Cutting the anion of 1-phenylnaphthalene into fragments: lower bounds in the Hubbard model

The neutral parent is C₁₆H₁₂, with the SMILES c1ccc(-c2cccc3ccccc23)cc1. Its 16 carbons, numbered in that order, have one π orbital each, and the 18 bonds are 1–2–…–14, 15–16, 1–16, 4–15, 5–14 and 9–14. The Hamiltonian is H = −t Σ hᵢⱼ + U Σ nᵢ↑nᵢ↓, where hᵢⱼ = Σσ (c†ᵢσ cⱼσ + h.c.) hops along a bond. Here t = 1 and U = 2, so energies are in units of t.

We bound E₀, the lowest energy of this finite lattice model with 17 π electrons, using interacting pieces of at most six atoms.

Bounds are rounded outwards (lower ones down, upper ones up), unless marked “about”. Gaps and percentages come from the printed numbers.

From above, the best determinant found gives −12.587 and a matrix-product state of bond dimension 200 gives E₀ ≤ −13.549, with a hopping energy of −20.6. For a lower bound, put xᵢ = nᵢ − 1 and qᵢ = xᵢ²/2. Since Σxᵢ = 1, the on-site terms equal 2Σqᵢ + 1, and any multiple μ(Σxᵢ − 1) can be subtracted. If H is cut into pieces, E₀ is at least the sum of their lowest eigenvalues, each taken over all electron numbers N and spins S (Anderson's bound).

Start with the stars (an atom and its neighbours). Each term is shared equally among those of the 16 pieces that contain it. Here μ = 0.6, which leaves a constant of 1.6. Like pieces share a row.

piece | how many | N, S | energy ≥
−0.5(h₁₂ + h₂₃) + (2/3)(q₁ + q₂ + q₃) − 0.2(x₁ + x₂ + x₃) | 6 | 4, 0 | −1.079
−0.5(h₂₃ + h₃₄) + (2/3)(q₂ + q₃) + 0.5q₄ − 0.2(x₂ + x₃) − 0.15x₄ | 6 | 4, 0 | −1.100
−0.5(h₃₄ + h₄₅ + h₄,₁₅) + (2/3)(q₃ + q₁₅) + 0.5(q₄ + q₅) − 0.2(x₃ + x₁₅) − 0.15(x₄ + x₅) | 2 | 4, 1 | −1.389
−0.5(h₄₅ + h₅₆ + h₅,₁₄) + 0.5(q₄ + q₅ + q₁₄) + (2/3)q₆ − 0.15(x₄ + x₅ + x₁₄) − 0.2x₆ | 2 | 4, 1 | −1.407

So E₀ ≥ 1.6 − 6×1.079 − 6×1.100 − 2×1.389 − 2×1.407 = −17.066. The pieces' ground states disagree: ⟨h₅₆⟩ is 1.09 in {4, 5, 6, 14} but 1.38 in {5, 6, 7} (the symmetry-averaged trial state has 1.04), and ⟨q₆⟩ is 0.104 in {4, 5, 6, 14} but 0.262 in {6, 7, 8} (the trial state has 0.186). Moving a little of a term to the piece where it contributes the higher energy raises the sum.

The next table tunes the shares, then adds a free-electron piece that spans the whole graph (its minimum is −Σ|one-electron levels|), and then lets overlapping pieces trade terms Sᵢ·Sⱼ, xᵢxⱼ and longer hops that cancel in the sum. Each entry has its own tuned μ. A linking piece is a bond that those rings miss, with its neighbours if that makes at most six.

pieces | how many | atoms in each | equal | tuned | free piece | trades | gap/hopping energy | seconds
bonds | 18 | 2 | −25.90 | −25.77 | −17.94 | −17.94 | 21% | 3.0
stars | 16 | 3–4 | −16.84 | −15.94 | −15.69 | −15.31 | 8.5% | 5.7
connected triples | 24 | 3 | −18.25 | −17.58 | −16.13 | −15.75 | 11% | 9.5
hexagons with linking pieces | 4 | 6 | −15.40 | −14.90 | −14.62 | −14.32 | 3.7% | 18
connected sets of four | 37 | 4 | −18.52 | −15.50 | −15.32 | −14.69 | 5.5% | 32
bonds with all their neighbours | 18 | 4–6 | −17.00 | −15.39 | −15.22 | −14.38 | 4.0% | 45

For the hexagons with linking pieces, the three steps remove 27%, 15% and 16% of the equal shares' gap. Without the free piece, the tuned bonds do worse than simply dropping U, which gives about −21.56.

Here is a whole certificate on the hexagons with linking pieces, with the shares from the column “free piece” rounded. Here μ = 0.82, which leaves a constant of 1.82. A piece's slack is its mean in the trial state less its bound.

piece | copies | N, S | energy ≥ | slack
−0.95(h₁₂ + h₁,₁₆) − 0.94(h₂₃ + h₁₅,₁₆) − 0.58(h₃₄ + h₄,₁₅) + 2(q₁ + q₂ + q₁₆) + 1.95(q₃ + q₁₅) + 0.95q₄ − 0.79x₁ − 0.78(x₂ + x₁₆) − 0.76(x₃ + x₁₅) − 0.57x₄ | 1 | 7, 1/2 | −4.305 | 0.087
−0.21(h₃₄ + h₄,₁₅) − 0.53h₄₅ − 0.28h₅₆ − 0.27h₅,₁₄ + 0.05(q₃ + q₁₅) + 1.05q₄ + 1.39q₅ + 0.16q₆ + 0.17q₁₄ − 0.01(x₃ + x₁₅) − 0.15x₄ − 0.3x₅ − 0.05x₆ − 0.03x₁₄ | 1 | 6, 0 | −1.165 | 0.208
−0.39h₅₆ − 0.21h₅,₁₄ − 0.83h₆₇ − 0.81h₇₈ − 0.48h₈₉ − 0.2h₉,₁₄ + 0.61q₅ + 1.84q₆ + 2(q₇ + q₈) + 0.89q₉ + 0.52q₁₄ − 0.3x₅ − 0.64x₆ − 0.69x₇ − 0.7x₈ − 0.31x₉ − 0.18x₁₄ | 1 | 6, 0 | −2.357 | 0.248
−0.55h₉,₁₀ − 0.31h₉,₁₄ − 0.88h₁₀,₁₁ − 0.94h₁₁,₁₂ − 0.85h₁₂,₁₃ − 0.61h₁₃,₁₄ + 1.11q₉ + 2(q₁₀ + q₁₁ + q₁₂ + q₁₃) + 1.31q₁₄ − 0.39x₉ − 0.74x₁₀ − 0.72(x₁₁ + x₁₃) − 0.73x₁₂ − 0.47x₁₄ | 1 | 7, 1/2 | −3.406 | 0.239
−0.05(h₁₂ + h₁,₁₆) − 0.06(h₂₃ + h₁₁,₁₂ + h₁₅,₁₆) − 0.21(h₃₄ + h₄,₁₅) − 0.47h₄₅ − 0.33h₅₆ − 0.52(h₅,₁₄ + h₈₉) − 0.17h₆₇ − 0.19h₇₈ − 0.45h₉,₁₀ − 0.49h₉,₁₄ − 0.12h₁₀,₁₁ − 0.15h₁₂,₁₃ − 0.39h₁₃,₁₄ − 0.03x₁ − 0.04(x₂ + x₁₆) − 0.05(x₃ + x₁₅) − 0.1(x₄ + x₁₁ + x₁₃) − 0.22x₅ − 0.13(x₆ + x₇) − 0.12(x₈ + x₉) − 0.08x₁₀ − 0.09x₁₂ − 0.14x₁₄ | 1 | free | −5.213 | 0.293

So E₀ ≥ 1.82 − 4.305 − 1.165 − 2.357 − 3.406 − 5.213 = −14.626. The slacks add up to 1.075, which is this certificate's gap up to rounding, and 27% of that lies in the free piece. The best entry in the table of all the cuts gives −14.32 ≤ E₀ ≤ −13.549.